Rotational levels of ³⁹K¹⁴N up to J = 80

For the ³Σ⁻ state of ³⁹K¹⁴N, with electron spin ignored, let ρ = r/(2.601 Å) > 0 be the scaled bond length and z = 1 − 1/ρ. At rotational quantum number J, in cm⁻¹,

H_J = 0.2419(−d²/dρ² + J(J + 1)/ρ²) + V, V = 87300z² − 130000z³ − 54000z⁴ − 15000z⁵ + 1100000z⁶.

The constant B = 0.2419 belongs to the reduced mass 10.301 u. V was fitted to B3LYP/def2-TZVPP energies from 2.25 to 3.31 Å (rms error 2 cm⁻¹ about its unrounded minimum) and made to keep a single well outside that range; the rounded numbers define H_J.

Bound the lowest eigenvalue E(J) for J ≤ 80, and the rotational constant B₀ = 0.2419⟨1/ρ²⟩ of the J = 0 state. All claims are about this model, not about experiment.

Bounds, including the coefficients of linear ones, the range of B₀'s percentage change and any figure marked "at least", are rounded outwards (lower ones down, upper ones up). Gaps and percentages come from the printed numbers.

By Sturm's theorem V ≥ 51090(z − 0.00042)² − 0.03 for all z < 1. The right side is Kratzer's potential, 51090/ρ² − 102137.1/ρ + 51047.06. Its 1/ρ² term joins the centrifugal one, leaving a Coulomb problem at any J. With g = 51090/0.2419 = 211202.976 and n = ½ + √(g + (J + ½)²),

E(J) ≥ 51090·0.99958²·(1 − g/n²) − 0.03.

At J = 0, n = 460.068522 and E ≥ 110.9; at J = 80, n = 467.065351 and E ≥ 1625.5. The curve 50400(z + 0.001)² − 1, also under V and with its own g = 208350.558, gives a lower bound β on the next level when n is raised by 1.

Trial functions ρ^p exp(−bρ) have rational moments. For J = 0 take p = 599.1 and b = 597, so that (1198.2 − k)⟨zᵏ⁺¹⟩ = (4.2 − 2k)⟨zᵏ⟩ + k⟨zᵏ⁻¹⟩ and ⟨z⟩ = 0.00351, ⟨z²⟩ = 0.00084172, ⟨z³⟩ = 6.00×10⁻⁶, ⟨z⁴⟩ = 2.10×10⁻⁶, ⟨z⁵⟩ = 1.34×10⁻⁸ and ⟨z⁶⟩ = 8.75×10⁻⁹. The kinetic energy is 0.2419·597²/1197.2 = 72.014 and ⟨V⟩ = 73.482 − 0.780 − 0.114 − 0.0002 + 0.010. The sum ε, rounded up below, is an upper bound, and with the variance σ² Temple's lower bound is ε − σ²/(β − ε).

J | Kratzer's bound | p | b | ε | σ² | β | Temple's bound
0 | 110.9 | 599.1 | 597 | 144.62 | 59.0 | 329.3 | 144.29
20 | 211.9 | 597.8 | 595 | 245.46 | 59.2 | 429.9 | 245.13
40 | 502.9 | 594.85 | 590 | 537.04 | 59.2 | 719.8 | 536.71
60 | 977.6 | 588.2 | 580 | 1015.36 | 60.0 | 1192.6 | 1015.01
80 | 1625.5 | 578.8 | 566 | 1673.73 | 61.1 | 1837.8 | 1673.35

At J = 80 the gap between the bounds, relative to the rotational energy 1529, is 3.2% with Kratzer's curve (200 ms) and 0.025% with Temple's (60 ms, given β). Mixing in the powers ρ^(p−2) to ρ^(p+2) gives [1673.64910, 1673.64973], or 4.1×10⁻⁵% (4 ms, given β, p and b), and with ρ^(p−4) to ρ^(p+4) the gap is 1.3×10⁻⁷% (7 ms). Those nine functions give 144.544015 ≤ E(0) ≤ 144.544017, 245.388609 ≤ E(20) ≤ 245.388611, 536.963987 ≤ E(40) ≤ 536.963988, 1015.281791 ≤ E(60) ≤ 1015.281793 and 1673.649658 ≤ E(80) ≤ 1673.649660.

H_J is linear in λ = J(J + 1), so E is a minimum of linear functions and concave in λ. It lies above the chord from λ = 0 to 6480, and below the line given by the J = 0 trial function, whose ⟨1/ρ²⟩ is 1194²/(1198.2·1197.2). For all 81 values of J at once,

144.544 + 0.235973λ ≤ E(J) ≤ 144.62 + 0.240408λ.

At J = 40 (λ = 1640) this reads 531.53972 ≤ E ≤ 538.88912. The chord loses 5.4 there, against 34 for Kratzer's curve.

B₀ is the slope at λ = 0, so it lies between the slopes of the chords on either side. The operator is just as well defined for the unphysical λ = ±¼. Thirteen functions give E ≥ 144.483918662 at λ = −¼, E ≤ 144.544016142 at 0 and E ≥ 144.604113536 at ¼, so 0.24038957 ≤ B₀ ≤ 0.24038992. Zero-point motion thus changes the rotational constant of ³⁹K¹⁴N by −0.6245% to −0.6242%. Dunham's first-order estimate, with ω = 2√(0.2419·87300) and a₁ = −130000/87300 − 2, is B + 3B²(1 + a₁)/ω = 0.24039657, too high by at least 6.6×10⁻⁶.

Concavity also makes the rigid rotor E(0) + B₀λ an upper bound. Its certified excess, beside the usual centrifugal estimate (0.2419²/87300)λ², is:

J | excess | estimate
20 | [0.11902, 0.11918] | 0.118238
40 | [1.81892, 1.81950] | 1.8028
60 | [9.0880, 9.0894] | 8.979
80 | [28.6187, 28.6211] | 28.145

At J = 80 the estimate is too low by at least 0.47.

Gaps and ratios use the printed bounds unless stated. Intermediate decimals and uncertified values are each rounded from full precision.